Casimir inequalities for the spin-½ Heisenberg chain with pendant triangles

Each cell n ∈ ℤ has spins aₙ, bₙ and cₙ of length ½ (ħ = 1), and

H = Σₙ [2 (aₙ·aₙ₊₁ + aₙ·bₙ + aₙ·cₙ) + 3 bₙ·cₙ].

Bound the ground-state energy per cell, e, in exact rationals by adding angular momenta.

Bounds are rounded outwards (lower ones down, upper ones up). The gap and percentages come from the printed bounds.

Averaged over n, let x = ⟨aₙ·aₙ₊₁⟩, y = ⟨aₙ·bₙ + aₙ·cₙ⟩/2 and z = ⟨bₙ·cₙ⟩, so that e = 2x + 4y + 3z. A block here is two groups of spins, with one coupling inside each and one between them. The pairs in a group of total length A add up to [A(A + 1) − Σs(s + 1)]/2, and groups of lengths A ≥ B have a scalar product in [−B(A + 1), AB]. A block's lowest level, averaged over its images under the lattice's symmetries, is a linear inequality on the means, and a linear program combines these.

Single bonds give x ≥ −3/4, y ≥ −3/4 and z ≥ −3/4, so e ≥ −3/2 − 3 − 9/4 = −27/4 = −6.75.

Blocks of three spins:
- a₂·(a₁ + a₃) ≥ −½×(1 + 1), so x ≥ −1/2 (the last optimum had −3/4).
- (a₁ + b₁ + c₁)² ≥ 3/4 (spin ½ or more) puts its three pairs' sum at or above (3/4 − 3×3/4)/2, so 2y + z ≥ −3/4 (was −9/4).
Then e = 2x + 2(2y + z) + z ≥ −1 − 3/2 − 3/4 = −13/4 = −3.25. An optimal point is x = −1/2, y = 0, z = −3/4. Such blocks of four, five or six gain nothing in x, y and z alone.

All two-group blocks of up to six among seven consecutive spins (ordered a₁, b₁, c₁, a₂, …), with 10 unknowns, stay at −13/4.

From above, take products of blocks in which two groups at full length are coupled to their least total spin. The projection theorem gives the moments, and a bond between blocks has their product. Periods of 1, 2 and 3 cells were searched.
- Single spins, repeated every two cells: point a₁, c₁, b₂ up and b₁, a₂, c₂ down. Then x = −1/4, y = (−2×1/4 + 2×1/4)/4 = 0 and z = −1/4, so e ≤ −5/4 = −1.25.
- Pairs, repeated every two cells: couple a₁ with a₂ to a singlet, so that ⟨a₁·a₂⟩ = −3/4; likewise b₁ with c₁; likewise b₂ with c₂. Then x = (−3/4 + 0)/2 = −3/8, y = 0 and z = −3/4, so e ≤ −3.
- Up to five spins: nothing lower was found.

Numerically, locally translation-invariant density matrices on 11 spins certify e ≥ −3.25001 (0.5 s for the best cluster tried), and a matrix-product state of bond dimension 32 certifies e ≤ −3.136 (1 s). The gap between the rational bounds −13/4 and −3 is 0.250, about 8.0% of |e| ≈ 3.136.

The matrix-product state has x = −0.443, y = 0.000 and z = −0.750 (uncertified). Its excess over −13/4, which includes its own error, is the sum of each inequality's slack times its multiplier:

inequality | slack | multiplier | product
x ≥ −1/2 | 0.057 | 2 | 0.114
2y + z ≥ −3/4 | 0.000 | 2 | 0.000
z ≥ −3/4 | 0.000 | 1 | 0.000

These products, from the rounded means, add up to 0.114.

With coupling J on the z bonds, e = 2x + 4y + Jz. Other blocks then matter too:
- a₂·(a₁ + b₂ + c₂ + a₃) ≥ −½×(2 + 1), so x + y ≥ −3/4.
- a₁·(b₁ + c₁ + a₂) ≥ −½×(3/2 + 1), so x + 2y ≥ −5/4.

J | optimal x, y, z | e ≥
0 to 1 | −1/4, −1/2, 1/4 | −5/2 + (1/4)J
1 to 2 | −1/2, −1/4, −1/4 | −2 − (1/4)J
2 to 8 | −1/2, 0, −3/4 | −1 − (3/4)J